A sum of squares for two coupled anharmonic coordinates

(a) A particle in two dimensions has H = −∇² + V with V = 9x⁴ + x³y/2 − x²y² + y⁴/4 + 2y² (ħ²/2m = 1). E₀ is its lowest energy. Enclose E₀ between a sum of squares and a Gaussian.
(b) As in (a), with V = 9x⁴ + x³y/2 − x²y² + y⁴/2 + 2y².
(c) As in (a), with V = 9x⁴ + x³y/2 − x²y² + 9y⁴ + 2y².

Bounds are rounded outwards (lower ones down, upper ones up). Gaps and percentages come from the rounded numbers as printed.

(a) For any real vector field W, H = ΣAᵢ†Aᵢ + U with Aᵢ = ∂ᵢ + Wᵢ and U = V + div W − |W|². So E₀ ≥ min U.

W = (3x/2, 3y/2) has div W = 3 and |W|² = 9x²/4 + 9y²/4, so
  U = 9x⁴ + x³y/2 − x²y² + y⁴/4 − 9x²/4 − y²/4 + 3
    = 9(x² + xy/36 − y²/12 − 1/8)² + (3/16)(xy/9 + y² − 7/6)² + (53/108)(xy + 6/53)² + 2203/848
and E₀ ≥ 2203/848 > 2.597.

W = (2x, 4y/3) has div W = 10/3 and |W|² = 4x² + 16y²/9, so
  U = 9x⁴ + x³y/2 − x²y² + y⁴/4 − 4x² + 2y²/9 + 10/3
    = 9(x² + xy/36 − y²/12 − 2/9)² + (3/16)(xy/9 + y² − 8/27)² + (53/108)(xy + 20/159)² + 12298/4293
and E₀ ≥ 12298/4293 > 2.864.

Upper bound. Let ψ² be Gaussian with covariance C = [[α, κ], [κ, β]] and mean 0, so that its kinetic energy is tr C⁻¹/4. Here ⟨V⟩ = 27α² + 3ακ/2 − αβ − 2κ² + 3β²/4 + 2β. With α = 1/6, β = 1/3 and κ = 0, E₀ ≤ (3/2 + 3/4) + (3/4 − 1/18 + 1/12 + 2/3) = 133/36 < 3.695.

So 2.864 ≤ E₀ ≤ 3.695, a gap of 23% of the zero-point energy. Numerically (uncertified) E₀ ≈ 3.6447. On the same scale the lower bounds 2.597 and 2.864 miss it by 29% and 21%, and the upper by 1.4%.

(b) W = (3x/2, 3y/2) has div W = 3 and |W|² = 9x²/4 + 9y²/4, so
  U = 9x⁴ + x³y/2 − x²y² + y⁴/2 − 9x²/4 − y²/4 + 3
    = 9(x² + xy/36 − y²/9 − 1/8)² + (7/18)(xy/14 + y² − 9/14)² + (111/112)(xy + 11/222)² + 9577/3552
and E₀ ≥ 9577/3552 > 2.69.

W = (2x, 3y/2) has div W = 7/2 and |W|² = 4x² + 9y²/4, so
  U = 9x⁴ + x³y/2 − x²y² + y⁴/2 − 4x² − y²/4 + 7/2
    = 9(x² + xy/36 − y²/12 − 2/9)² + (7/16)(xy/21 + y² − 2/3)² + (31/63)(xy + 35/248)² + 5657/1984
and E₀ ≥ 5657/1984 > 2.85.

Upper bound. Here ⟨V⟩ = 27α² + 3ακ/2 − αβ − 2κ² + 3β²/2 + 2β. With α = 1/6, β = 1/3 and κ = 0, E₀ ≤ (3/2 + 3/4) + (3/4 − 1/18 + 1/6 + 2/3) = 34/9 < 3.78.

So 2.85 ≤ E₀ ≤ 3.78, a gap of 25% of the zero-point energy. Numerically (uncertified) E₀ ≈ 3.717. On the same scale the lower bounds 2.69 and 2.85 miss it by 28% and 23%, and the upper by 1.7%.

(c) W = (2x, 2y) has div W = 4 and |W|² = 4x² + 4y², so
  U = 9x⁴ + x³y/2 − x²y² + 9y⁴ − 4x² − 2y² + 4
    = 9(x² + xy/36 − y²/12 − 2/9)² + (143/16)(xy/429 + y² − 56/429)² + (141/286)(xy + 50/423)² + 4310/1269
and E₀ ≥ 4310/1269 > 3.39.

Upper bound. Here ⟨V⟩ = 27α² + 3ακ/2 − αβ − 2κ² + 27β² + 2β. With α = 1/6, β = 1/6 and κ = 0, E₀ ≤ (3/2 + 3/2) + (3/4 − 1/36 + 3/4 + 1/3) = 173/36 < 4.81.

So 3.39 ≤ E₀ ≤ 4.81, a gap of 30% of the zero-point energy. Numerically (uncertified) E₀ ≈ 4.717. On the same scale the lower bound misses it by 28%, and the upper by 2.0%.